Local energies for the spin-1/2 XXZ model on a strip of three triangles

The bonds ⟨ij⟩ are 1–2, 1–3, 2–3, 2–4, 3–4, 3–5, 4–5. H = Σ J [Δ SᵢᶻSⱼᶻ − SᵢˣSⱼˣ − SᵢʸSⱼʸ], in the sector whose total Sᶻ is N below its maximum. Enclose the lowest eigenvalue E₀ for
  (a) N = 2; J = 4; Δ = 4
  (b) N = 2; J = 4; Δ = 2

Bounds are rounded outwards (lower ones down, upper ones up). Percentages come from the rounded numbers as printed.

(a) No off-diagonal element is positive, so by Perron–Frobenius some ground state is nonnegative and has every symmetry. Up to the site permutation (1 5)(2 4), the amplitudes (with their weights) are ψ₁ on ↓↓↑↑↑ (2), ψ₂ on ↓↑↓↑↑ (2), ψ₃ on ↓↑↑↓↑ (2), ψ₄ on ↓↑↑↑↓ (1), ψ₅ on ↑↓↓↑↑ (2), ψ₆ on ↑↓↑↓↑ (1). The weight w counts the configurations that share an amplitude. H is symmetric for the squared norm Σ wψ², and ⟨H⟩ = Σ wψ(Hψ)/Σ wψ². On the amplitudes, H acts as
  (Hψ)₁ = 4ψ₁ − 2ψ₂ − 2ψ₃ − 2ψ₅
  (Hψ)₂ = −2ψ₁ − 4ψ₂ − 2ψ₃ − 2ψ₄ − 2ψ₅
  (Hψ)₃ = −2ψ₁ − 2ψ₂ − 12ψ₃ − 2ψ₄ − 2ψ₅ − 2ψ₆
  (Hψ)₄ = −4ψ₂ − 4ψ₃ − 4ψ₄
  (Hψ)₅ = −2ψ₁ − 2ψ₂ − 2ψ₃ − 14ψ₅ − 2ψ₆
  (Hψ)₆ = −4ψ₃ − 4ψ₅ − 4ψ₆
The row sums are −2, −12, −22, −12, −22, −12, so E₀ ≥ −22 (Gershgorin).

For any positive ψ, the lowest level is a weighted average of the entry-by-entry ratios Hψ/ψ, as the overlap of ψ with that nonnegative ground state shows. So the least ratio is a lower bound (Barta), while ⟨H⟩ is an upper bound. ψ = (1, 2, 4, 2, 5, 3) gives Hψ = (−18, −32, −74, −32, −90, −48), with ratios −18, −16, −18.5, −16, −18, −16. The least gives E₀ ≥ −37/2 = −18.5, and ⟨H⟩ = (−36 − 128 − 592 − 64 − 900 − 144)/(2 + 8 + 32 + 4 + 50 + 9) = −1864/105 ≤ −17.7523.

ψ = (3, 5, 11, 5, 13, 7) gives Hψ = (−46, −84, −198, −84, −234, −124), with ratios of about −15.33, −16.8, −18, −16.8, −18, −17.71. The least gives E₀ ≥ −18, and ⟨H⟩ = (−276 − 840 − 4356 − 420 − 6084 − 868)/(18 + 50 + 242 + 25 + 338 + 49) = −338/19 ≤ −17.7894.

ψ = (18, 31, 75, 31, 90, 48) gives Hψ = (−320, −552, −1336, −548, −1604, −852), with ratios of about −17.78, −17.81, −17.81, −17.68, −17.82, −17.75. The least gives E₀ ≥ −802/45 ≥ −17.8223, and ⟨H⟩ = (−11520 − 34224 − 200400 − 16988 − 288720 − 40896)/(648 + 1922 + 11250 + 961 + 16200 + 2304) ≤ −17.8082.

Hence −17.8223 ≤ E₀ ≤ −17.8082, a gap of 0.24% of the trial energy's depth below the best unsymmetrized configuration (at −12). Numerically (uncertified) E₀ ≈ −17.8083, so the lower bound has over 99% of the slack.

(b) Now
  (Hψ)₁ = 2ψ₁ − 2ψ₂ − 2ψ₃ − 2ψ₅
  (Hψ)₂ = −2ψ₁ − 2ψ₂ − 2ψ₃ − 2ψ₄ − 2ψ₅
  (Hψ)₃ = −2ψ₁ − 2ψ₂ − 6ψ₃ − 2ψ₄ − 2ψ₅ − 2ψ₆
  (Hψ)₄ = −4ψ₂ − 4ψ₃ − 2ψ₄
  (Hψ)₅ = −2ψ₁ − 2ψ₂ − 2ψ₃ − 8ψ₅ − 2ψ₆
  (Hψ)₆ = −4ψ₃ − 4ψ₅ − 2ψ₆
The row sums are −4, −10, −16, −10, −16, −10, so E₀ ≥ −16.

ψ = (2, 3, 5, 3, 6, 4) gives Hψ = (−24, −38, −66, −38, −76, −52), with ratios of about −12, −12.67, −13.2, −12.67, −12.67, −13. The least gives E₀ ≥ −66/5 = −13.2, and ⟨H⟩ = (−96 − 228 − 660 − 114 − 912 − 208)/(8 + 18 + 50 + 9 + 72 + 16) = −2218/173 ≤ −12.8208.

ψ = (6, 8, 14, 8, 16, 11) gives Hψ = (−64, −104, −182, −104, −206, −142), with ratios of about −10.67, −13, −13, −13, −12.875, −12.91. The least gives E₀ ≥ −13, and ⟨H⟩ = (−768 − 1664 − 5096 − 832 − 6592 − 1562)/(72 + 128 + 392 + 64 + 512 + 121) ≤ −12.8114.

ψ = (27, 42, 74, 43, 83, 58) gives Hψ = (−344, −538, −950, −550, −1066, −744), with ratios of about −12.74, −12.81, −12.84, −12.79, −12.84, −12.83. The least gives E₀ ≥ −1066/83 ≥ −12.8434, and ⟨H⟩ = (−18576 − 45192 − 140600 − 23650 − 176956 − 43152)/(1458 + 3528 + 10952 + 1849 + 13778 + 3364) ≤ −12.8296.

Hence −12.8434 ≤ E₀ ≤ −12.8296, a gap of 0.20% of the trial energy's depth below the best unsymmetrized configuration (at −6). Numerically E₀ ≈ −12.8297, so the lower bound has over 99% of the slack.